Ground-state bootstrap of a Kerr oscillator with two-, three- and four-photon driving

A bosonic mode a has, with no cut-off on the number of quanta,
  H = 0.25a†³a³ + 0.5a†²a² − 4a†a − 3(a†² + a²) − 0.5(a†³ + a³) − 0.25(a†⁴ + a⁴).
Bound its lowest eigenvalue E₀ on both sides.

Bounds, including derived ones, are rounded outwards (lower ones down, upper ones up). Widths and growth factors come from the printed numbers, and keep two significant digits.

Means are taken in a ground state, averaged over complex conjugation, so they are real. The equation of motion is
  [a, H] = 0.75a†²a³ − a†³ + a†a² − 1.5a†² − 6a† − 4a
For y(m, n) = ⟨a†ᵐaⁿ⟩, stationarity is the recursion
  0.75(m − n) y(m + 2, n + 2) + n y(m + 3, n − 1) + 0.25(m − n)(3m + 3n + 1) y(m + 1, n + 1) − m y(m − 1, n + 3) + 1.5n y(m + 2, n − 1) − 1.5m y(m − 1, n + 2) + 1.5n(n − 1) y(m + 2, n − 2) + 6n y(m + 1, n − 1) + 0.25(m − n)(m² + mn + n² − m − n − 16) y(m, n) − 6m y(m − 1, n + 1) − 1.5m(m − 1) y(m − 2, n + 2) + 1.5n(n − 1) y(m + 1, n − 2) − 1.5m(m − 1) y(m − 2, n + 1) + n(n − 2)(n − 1) y(m + 1, n − 3) + 3n(n − 1) y(m, n − 2) − 3m(m − 1) y(m − 2, n) − m(m − 2)(m − 1) y(m − 3, n + 1) + 0.5n(n − 2)(n − 1) y(m, n − 3) − 0.5m(m − 2)(m − 1) y(m − 3, n) + 0.25n(n − 3)(n − 2)(n − 1) y(m, n − 4) − 0.25m(m − 3)(m − 2)(m − 1) y(m − 4, n) = 0
Some of its first cases, as ⟨[O, H]⟩ = 0, are
  O = a: 0.75⟨a†²a³⟩ − ⟨a³⟩ + ⟨a†a²⟩ − 1.5⟨a²⟩ − 10⟨a⟩ = 0
  O = a²: 1.5⟨a†²a⁴⟩ + 1.5⟨a†a³⟩ − 3⟨a†a²⟩ − 10⟨a²⟩ − 12⟨a†a⟩ − 3⟨a⟩ − 6 = 0
  O = a†a²: 0.75⟨a†³a⁴⟩ + ⟨a⁵⟩ − 2⟨a†a⁴⟩ + 2.5⟨a†²a³⟩ + 1.5⟨a⁴⟩ − 3⟨a†a³⟩ + 3⟨a³⟩ − 15⟨a†a²⟩ − 3⟨a²⟩ − 6⟨a⟩ = 0
  O = a³: 2.25⟨a†²a⁵⟩ + 7.5⟨a†a⁴⟩ − 3⟨a†²a³⟩ − 4.5⟨a†²a²⟩ − 7.5⟨a³⟩ − 27⟨a†a²⟩ − 9⟨a†a⟩ − 24⟨a⟩ − 3 = 0
No operator lowers the ground energy, so ⟨O†[H, O]⟩ ≥ 0:
  O = a: −0.75⟨a†³a³⟩ + ⟨a⁴⟩ − ⟨a†²a²⟩ + 1.5⟨a³⟩ + 6⟨a²⟩ + 4⟨a†a⟩ ≥ 0
  O = a†: 0.75⟨a†³a³⟩ − ⟨a⁴⟩ + 3.25⟨a†²a²⟩ − 1.5⟨a³⟩ − 6⟨a²⟩ − 2⟨a†a⟩ − 4 ≥ 0
  O = a†a: 4⟨a⁴⟩ + 4.5⟨a³⟩ + 12⟨a²⟩ ≥ 0
  O = a²: −1.5⟨a†⁴a⁴⟩ + 2⟨a†a⁵⟩ − 3.5⟨a†³a³⟩ + 3⟨a†a⁴⟩ + 3⟨a⁴⟩ + 12⟨a†a³⟩ + 7⟨a†²a²⟩ + 3⟨a³⟩ + 6⟨a²⟩ ≥ 0
  O = a†²: 1.5⟨a†⁴a⁴⟩ − 2⟨a†a⁵⟩ + 15.5⟨a†³a³⟩ − 3⟨a†a⁴⟩ − 7⟨a⁴⟩ − 12⟨a†a³⟩ + 32⟨a†²a²⟩ − 9⟨a³⟩ − 30⟨a²⟩ − 7⟨a†a⟩ − 14 ≥ 0

For a short certificate, H equals −32.48 + v†Gv, where the positive pivots of G's Gaussian elimination show that it is a sum of squares:
  v = (a†a², a², a†a, a†², a, a†, 1), G = [0.25, 0.2269, −0.2269, 0, −0.9494, −0.4098, 0.6389; 0.2269, 1.30627, 0.591, −0.25, −1.253, −0.5892, −5.16; −0.2269, 0.591, 0.7855, −0.1812, 0.58083, 0.2114, −4.745; 0, −0.25, −0.1812, 0.05703, 0.0892, 0.04877, 1.304; −0.9494, −1.253, 0.58083, 0.0892, 3.75318, 1.6282, −0.405; −0.4098, −0.5892, 0.2114, 0.04877, 1.6282, 0.7232, 0.09606; 0.6389, −5.16, −4.745, 1.304, −0.405, 0.09606, 31.64274], pivots ≈ 0.25, 1.1, 0.0024, 2.2×10⁻⁴, 0.0049, 0.0016, 0.011
So E₀ ≥ −32.48.

By themselves, squares O†O with O above degree 3 add nothing, since their leading terms can't cancel. They count in the rows that impose both ⟨O†O⟩ ≥ 0 and ⟨O†[H, O]⟩ ≥ 0. The table has the least and greatest ⟨H⟩ that the constraints allow, for all O up to a degree, from exactly checked semidefinite duals. The width between them is relative to 0.333, the best upper bound's gain over the best coherent state, whose energy is about −32.087.

constraints | free moments | lower | upper | width | seconds
squares only | 15 | −32.42068 | none | — | 0.02
both, degree 3 | 19 | −32.42067 | −12.448 | 60 | 0.08
both, degree 4 | 24 | −32.4204741 | −19.013 | 40 | 0.1
both, degree 5 | 29 | −32.420464144 | −19.055 | 40 | 0.3
both, degree 6 | 34 | −32.420464136 | −19.572 | 39 | 0.8
both, degree 7 | 39 | −32.420464136 | −32.420406 | 1.7×10⁻⁴ | 2
both, degree 8 | 44 | −32.420464136 | −32.420464135 | 3.0×10⁻⁹ | 3

A trial state with 70 oscillator states gives E₀ ≤ −32.420464135. With constraints left out at degree 7, and a looser tolerance that alone can cost up to 4×10⁻⁹, each bound's distance from the opposite end of the best interval, [−32.420464136, −32.420464135], grows by the factor in brackets:

restriction | lower | upper
O above degree 3 only annihilates | −32.420511 (×47000) | −19.015 (×2.3×10⁵)
O above degree 3 has at most one creation operator | −32.420464220 (×85) | −19.056 (×2.3×10⁵)
⟨O†[H, O]⟩ ≥ 0 only to degree 6, stationarity kept | −32.420464138 (×3.0) | −32.395 (×440)
⟨O†O⟩ only to degree 6 | −32.420464138 (×3.0) | −31.460 (×17000)

With ⟨H⟩ at most the trial state's energy, the constraints bound other means, beside uncertified values.

mean of | certified at degree 7 | an optimum with squares only
a†a | [4.31086, 4.31087] | 4.31
a†²a² | [17.75876, 17.75877] | 17.76
a† + a | [4.14474, 4.14475] | 4.14
a†² + a² | [8.38286, 8.38287] | 8.38

The best coherent state, rounded to a = 2, gives E₀ ≤ −32.000. The ratio ⟨a†²a²⟩/⟨a†a⟩² is in [0.9556, 0.9557], so the number distribution is narrower than Poisson's. The variance of a + a† is in [0.8256, 0.8258], below the vacuum's 1.